Casimir inequalities for a spin-(1, 3/2, 1, ½, ½) Heisenberg strip with five sites, one triangle and one pendant spin per cell

Each cell n ∈ ℤ has spins aₙ, bₙ, cₙ, dₙ and fₙ of lengths 1, 3/2, 1, ½ and ½ (ħ = 1), and

H = Σₙ [aₙ·bₙ + bₙ·cₙ + aₙ·cₙ + cₙ·dₙ + dₙ·aₙ₊₁ + dₙ·fₙ].

Bound the ground-state energy per cell, e, in exact rationals by adding angular momenta.

Bounds and percentage ranges are rounded outwards (lower ends down, upper ends up), but a fraction's decimal after ≈ is rounded to the nearest. The gap and percentages come from the printed bounds.

Averaged over n, let x = ⟨aₙ·bₙ + bₙ·cₙ⟩/2, y = ⟨aₙ·cₙ⟩, z = ⟨cₙ·dₙ + dₙ·aₙ₊₁⟩/2 and u = ⟨dₙ·fₙ⟩, so that e = 2x + y + 2z + u. A block here is two groups of spins, with one coupling inside each and one between them. The pairs in a group of total length A add up to [A(A + 1) − Σs(s + 1)]/2, and groups of lengths A ≥ B have a scalar product in [−B(A + 1), AB]. A block's lowest level, averaged over its images under the lattice's symmetries, is a linear inequality on the means, and a linear program combines these.

Single bonds give x ≥ −5/2, y ≥ −2, z ≥ −1 and u ≥ −3/4, so e ≥ −5 − 2 − 2 − 3/4 = −39/4 = −9.75.

Blocks of three spins:
- (a₁ + b₁ + c₁)² ≥ 3/4 (spin ½ or more) puts its three pairs' sum at or above (3/4 − 2×2 − 15/4)/2, so 2x + y ≥ −7/2 (the last optimum had −7).
- d₁·(c₁ + a₂) ≥ −½×(2 + 1), so z ≥ −3/4 (was −1).
- d₁·(c₁ + f₁) ≥ −½×(3/2 + 1), so z + u ≥ −5/4 (was −7/4).
Then e = (2x + y) + z + (z + u) ≥ −7/2 − 3/4 − 5/4 = −11/2 = −5.5. An optimal point is x = −5/4, y = −1, z = −3/4, u = −1/2.

Blocks of four spins:
- d₁·(c₁ + f₁ + a₂) ≥ −½×(5/2 + 1), so 2z + u ≥ −7/4 (was −2).
Then e = (2x + y) + (2z + u) ≥ −7/2 − 7/4 = −21/4 = −5.25. An optimal point is x = −5/4, y = −1, z = −1/2, u = −3/4. Such blocks of five or six gain nothing in x, y, z and u alone.

All two-group blocks of up to six among seven consecutive spins (ordered a₁, b₁, c₁, d₁, f₁, a₂, …), with 19 unknowns, stay at −21/4.

From above, take products of blocks in which two groups at full length are coupled to their least total spin. The projection theorem gives the moments, and a bond between blocks has their product. Periods of 1 and 2 cells were searched.
- Single spins, repeated every cell: point a₁, c₁, f₁ up and b₁, d₁ down. Then x = −3/2, y = 1, z = −1/2 and u = −1/4, so e ≤ −13/4 = −3.25.
- Pairs, repeated every two cells: couple b₁ with a₁ to total spin ½, pointing up, so that ⟨a₁·b₁⟩ = −5/2, ⟨bᶻ₁⟩ = 5/6 and ⟨aᶻ₁⟩ = −1/3; likewise b₂ with c₂, pointing up; couple d₂ with f₂ to a singlet, so that ⟨d₂·f₂⟩ = −3/4; point d₁ up and c₁, f₁, a₂ down. Then x = (−2×5/2 − 2×5/6)/4 = −5/3, y = 1/3, z = (−2×1/2 + 2×0)/4 = −1/4 and u = (−1/4 − 3/4)/2 = −1/2, so e ≤ −4.
- Up to five spins, repeated every two cells: couple a₁ + c₁ (spin 2) with b₁ to total spin ½, pointing up, so that, for example, ⟨a₁·b₁⟩ = −9/4, ⟨aᶻ₁⟩ = 1/2 and ⟨bᶻ₁⟩ = −1/2; couple f₁ + a₂ (spin 3/2) with d₁ to total spin 1, pointing up, so that ⟨d₁·f₁⟩ = −5/12, ⟨d₁·a₂⟩ = −5/6, ⟨fᶻ₁⟩ = 5/12, ⟨aᶻ₂⟩ = 5/6 and ⟨dᶻ₁⟩ = −1/4; couple b₂ + d₂ (spin 2) with c₂ to total spin 1, pointing down, so that ⟨b₂·c₂⟩ = −9/4, ⟨c₂·d₂⟩ = −3/4, ⟨bᶻ₂⟩ = −9/8, ⟨dᶻ₂⟩ = −3/8 and ⟨cᶻ₂⟩ = 1/2; point f₂ up. Then x = (−3×9/4 − 15/16)/4 = −123/64, y = (1 + 5/12)/2 = 17/24, z = (−1/8 − 3/4 − 5/6 − 3/16)/4 = −91/192 and u = (−5/12 − 3/16)/2 = −29/96, so e ≤ −421/96 ≈ −4.3854.

Numerically, locally translation-invariant density matrices on 8 spins certify e ≥ −5.072 (0.7 s for the best cluster tried), and a matrix-product state of bond dimension 32 certifies e ≤ −5.018 (0.7 s). The gap between the rational bounds −21/4 and −421/96 is 0.865, about 17% of |e| ≈ 5.018. By the numerical bounds, the rational lower bound's own error is 20 to 27% of that gap.

The matrix-product state has x = −2.109, y = 0.798, z = −0.610 and u = −0.379 (uncertified). Its excess over −21/4 is the sum of each inequality's slack times its multiplier:

inequality | slack | multiplier | product
2x + y ≥ −7/2 | 0.080 | 1 | 0.080
2z + u ≥ −7/4 | 0.151 | 1 | 0.151

These products, from the rounded means, add up to 0.231.

With coupling J on the u bonds, e = 2x + y + 2z + Ju. The inequalities above give:

J | optimal x, y, z, u | e ≥
0 to 1 | −5/4, −1, −3/4, −1/4 | −5 − (1/4)J
1 to 4 | −5/4, −1, −1/2, −3/4 | −9/2 − (3/4)J